Ground-state bootstrap of a circuit of five Josephson junctions on three islands

Superconducting islands 1, 2 and 3 and the ground, 0, are joined by the junctions 1–0 (area 2), 1–2 (flux phase π), 1–3, 2–0 and 2–3 (flux phase π). A junction of the default area, 1, has capacitance C and Josephson energy 3, in units of e²/2C. H = 4nᵀc⁻¹n + V, where c is the capacitance matrix in units of C, nⱼ = −i ∂/∂φⱼ counts Cooper pairs, with no cut-off, and
  V = −6 cos φ₁ − 3 cos φ₂ − 3 cos(φ₁ − φ₃) + 3 cos(φ₁ − φ₂) + 3 cos(φ₂ − φ₃).
Bound the ground energy E₀ on both sides.

Bounds, including derived ones, are rounded outwards (lower ones down, upper ones up). Gaps and growth factors come from the printed numbers.

Here c = [4, −1, −1; −1, 3, −1; −1, −1, 2], so the charging energy is (20n₁² + 24n₁n₂ + 32n₁n₃ + 28n₂² + 40n₂n₃ + 44n₃²)/13. The ground state is invariant under (φ₁, φ₂, φ₃) → (−φ₁, −φ₂, −φ₃). For an angle θ, write i[H, θ] = 2κm with [θ, m] = i, and V′ = i[m, V]. The stationarity of m sin tθ is the recursion 2κt⟨m cos tθ m⟩ = ⟨V′ sin tθ⟩ − ½κt³⟨cos tθ⟩. For instance, at t = 1:
  θ = φ₁: κ = 20/13, m = n₁ + 0.6n₂ + 0.8n₃, V′ = 6 sin φ₁ + 1.8 sin φ₂ + 0.6 sin(φ₁ − φ₃) − 1.2 sin(φ₁ − φ₂) + 0.6 sin(φ₂ − φ₃)
    ⟨m cos θ m⟩ = (390 − 100⟨cos φ₁⟩ − 78⟨cos φ₂⟩ + 39⟨cos φ₃⟩ − 390⟨cos 2φ₁⟩ − 117⟨cos(φ₁ + φ₂)⟩ + 117⟨cos(φ₁ − φ₂)⟩ − 39⟨cos(2φ₁ − φ₃)⟩ + 78⟨cos(2φ₁ − φ₂)⟩ − 39⟨cos(φ₁ + φ₂ − φ₃)⟩ + 39⟨cos(φ₁ − φ₂ + φ₃)⟩)/400
  θ = φ₁ − φ₃: κ = 32/13, m = 0.125n₁ − 0.25n₂ − 0.875n₃, V′ = 0.75 sin φ₁ − 0.75 sin φ₂ + 3 sin(φ₁ − φ₃) − 1.125 sin(φ₁ − φ₂) − 1.875 sin(φ₂ − φ₃)
    ⟨m cos θ m⟩ = (312 + 78⟨cos φ₃⟩ − 256⟨cos(φ₁ − φ₃)⟩ − 195⟨cos(φ₁ − φ₂)⟩ − 117⟨cos(φ₂ − φ₃)⟩ − 78⟨cos(2φ₁ − φ₃)⟩ + 78⟨cos(φ₁ + φ₂ − φ₃)⟩ − 78⟨cos(φ₁ − φ₂ − φ₃)⟩ − 312⟨cos(2φ₁ − 2φ₃)⟩ + 117⟨cos(2φ₁ − φ₂ − φ₃)⟩ + 195⟨cos(φ₁ + φ₂ − 2φ₃)⟩)/1024

For a real periodic F, H is the local energy ε = (H exp F)/exp F plus a positive form in the operators ∂ⱼ − ∂ⱼF. Take
  F = 1.2 cos φ₁ + 0.4 cos φ₂ + 0.6 cos(φ₁ − φ₃) − 0.6 cos(φ₁ − φ₂) − 0.6 cos(φ₂ − φ₃)
  ∂₁F = −1.2 sin φ₁ − 0.6 sin(φ₁ − φ₃) + 0.6 sin(φ₁ − φ₂)
  ∂₂F = −0.4 sin φ₂ − 0.6 sin(φ₁ − φ₂) + 0.6 sin(φ₂ − φ₃)
  ∂₃F = 0.6 sin(φ₁ − φ₃) − 0.6 sin(φ₂ − φ₃)
  ε = (−812 − 1254 cos φ₁ − 551 cos φ₂ − 24 cos φ₃ + 360 cos 2φ₁ + 144 cos(φ₁ + φ₂) − 603 cos(φ₁ − φ₃) + 651 cos(φ₁ − φ₂) + 56 cos 2φ₂ + 603 cos(φ₂ − φ₃) + 72 cos(2φ₁ − φ₃) − 144 cos(2φ₁ − φ₂) + 24 cos(φ₁ + φ₂ − φ₃) − 72 cos(φ₁ − φ₂ + φ₃) + 48 cos(φ₁ − φ₂ − φ₃) − 96 cos(φ₁ − 2φ₂) − 48 cos(2φ₂ − φ₃) + 144 cos(2φ₁ − 2φ₃) − 108 cos(2φ₁ − φ₂ − φ₃) + 108 cos(2φ₁ − 2φ₂) − 180 cos(φ₁ + φ₂ − 2φ₃) + 108 cos(φ₁ − 2φ₂ + φ₃) + 144 cos(2φ₂ − 2φ₃))/325
A sum of squares proves ε ≥ −7.88, so E₀ ≥ −7.88.

At level L, an operator O combines products of up to L of V's exponentials, and of up to L − 1 with one nⱼ. Every state has ⟨O†O⟩ ≥ 0, and the ground state is stationary and has ⟨O†[H, O]⟩ ≥ 0 too. The least and greatest ⟨H⟩ that they allow bound E₀, by exactly checked semidefinite duals. The gap is from the lower bound to the best trial energy, relative to the zero-point energy, E₀ − min V ≈ 5.01.

L | operators | lower, from ⟨O†O⟩ alone | lower | upper | gap | seconds
1 | 14 | −7.84 | −7.64 | none | 0.11 | 0.08
2 | 78 | −7.175 | −7.127 | −5.55 | 0.0032 | 12

Trial states give E₀ ≤ −5.14 (a product state) and E₀ ≤ −7.111 (all |nⱼ| ≤ 9). With constraints left out at level 2:

restriction | lower | distance from the best trial energy grows by
no new operator uses φ₁ − φ₃ | −7.163 | ×3.3
no new operator uses φ₁ − φ₂ | −7.145 | ×2.1
no new operator uses φ₂ | −7.136 | ×1.6

The constraints bound other means too. The last two columns are uncertified.

mean of | certified at level 2, with ⟨H⟩ ≤ the trial energy | an optimum of ⟨O†O⟩ ≥ 0 at level 1 | product state
cos φ₁ | [0.739, 0.760] | 0.73 | 0.80
cos(φ₁ − φ₂) | [−0.648, −0.609] | −0.58 | −0.37
cos(φ₁ − φ₃) | [0.681, 0.709] | 0.69 | 0.53
cos φ₂ | [−0.400, −0.359] | −0.20 | −0.25

The mean of −3 cos φ₂ is provably positive, so that term is frustrated. O = −sin φ₁ + 0.6 sin φ₂ + 0.4 sin(φ₁ − φ₃) − 0.7 sin(φ₁ − φ₂) + 0.4 sin(φ₂ − φ₃) has zero mean, ⟨O[H, O]⟩ ≤ 3.021 and ⟨O²⟩ ≥ 2.001, so E₁ − E₀ ≤ 1.510 (diagonalization gives 1.266). With a flux phase of 0 on junction 2–3 instead, level 2 and a trial state put E₀ in [−6.762, −6.746], higher by at least 0.349. The harmonic approximation min V + ½Σω, with min V ≈ −12.118 and ω ≈ 1.86, 4.61, 4.78, gives −6.493, which is provably too high.